Relaxation rate of a birth–death process with stimulated and spontaneous emission

A count n = 0, 1, 2, … rises by one at rate b(n) = 3(n + 1) (stimulated and spontaneous emission) and falls by one at rate d(n) = n(n − 1) + 0.5n²/(n² + 1) (pairwise competition + sigmoidal predation). Bound the generator's gap Δ, with no cut-off on n.

Bounds are rounded outwards (lower ones down, upper ones up), and the constant B in Hardy's inequality is rounded up. Percentages come from the printed bounds.

For any observable f, the differences f(n+1) − f(n) decay under a tridiagonal matrix whose row n is −d(n), a(n) = b(n) + d(n+1), −b(n+1). Constants drop out, so its lowest level is Δ. A positive trial vector with successive ratios v(n) gives Chen's Barta-type bound Δ ≥ inf κ(n), κ = a(n) − d(n)/v(n−1) − b(n+1)v(n).
With v = 1, κ = (4n⁵ + 2n⁴ − 10n² − 2n − 11)/[2(n² + 1)(n² + 2n + 2)], and runs −2.75, −0.85, 1.05, 3.02, 5.01, 7.01, …. Its least value is at n = 0, and gives no bound.

From π(n+1)/π(n) = b(n)/d(n+1), the equilibrium π runs 0.0054, 0.064, 0.16, 0.22, 0.22, 0.16, 0.093, 0.046, 0.020, 0.0073, 0.0024, …, with median 4. Hardy's inequality gives Δ ≥ 1/(4B), where B is the largest product of a tail's probability and the resistance Σ1/(πb) between it and the median. From the unrounded π, the largest on each side are 0.005367 × 65.76 for n ≤ 0 and 0.1700 × 0.6593 for n ≥ 6. So Δ ≥ 1/(4 × 0.353) ≥ 0.708.

To force κ ≥ x, take p(n) = b(n+1)v(n) from the pivots p(n) = a(n) − x − b(n)d(n)/p(n−1). Long values of b, d and a are shown to five digits, but used unrounded:
n | b | d | a | p at x = 2.65, rounded down | at 2.67, up
0 | 3 | 0 | 3.25 | 0.6 | 0.58
1 | 6 | 0.25 | 8.4 | 3.25 | 3.15
2 | 9 | 2.4 | 15.45 | 6.15 | 5.93
3 | 12 | 6.45 | 416/17 | 9.23 | 8.75
4 | 15 | 212/17 | 1845/52 | 12.5 | 11.5
5 | 18 | 1065/52 | 1794/37 | 16.3 | 13.8
6 | 21 | 1128/37 | 63.49 | 21.5 | 14.5
7 | 24 | 42.49 | 5232/65 | 30.4 | 7.5
8 | 27 | 3672/65 | 99.494 | – | −106
As p(7) ≥ b(8), continue with v = 1. Then κ(8 + j) − 2.65 ≥ (40j⁵ + 1567j⁴ + 24438j³ + 189325j² + 726994j + 1103480)/[20(j² + 18j + 82)(j² + 16j + 65)] ≥ 0, so Δ ≥ 2.65. The pivot −106 shows that a finite block has a level at or below 2.67, so Δ ≤ 2.67.

The same two tests, with x optimized:
pivots kept | tail v | Δ ≥ | Δ ≤ | width over the best upper bound | seconds
2 | 1 | none | 2.98 | – | 0.2
4 | 1 | 1.70 | 2.79 | 41% | 0.2
6 | 1 | 2.594 | 2.703 | 4.1% | 0.2
7 | 1 | 2.643 | 2.681 | 1.4% | 0.2
9 | 1 | 2.6598 | 2.6641 | 0.16% | 0.2
11 | 1 | 2.66108 | 2.66142 | 0.013% | 0.2
13 | 1 | 2.66115 | 2.66118 | 0.0011% | 0.2

So 2.66115 ≤ Δ ≤ 2.66118, a width of 0.0011% of the upper bound. Hardy reaches 27% of that bound. The test function n has ⟨b⟩/Var n ≈ 14.6/3.10, about 1.77 times that bound (uncertified).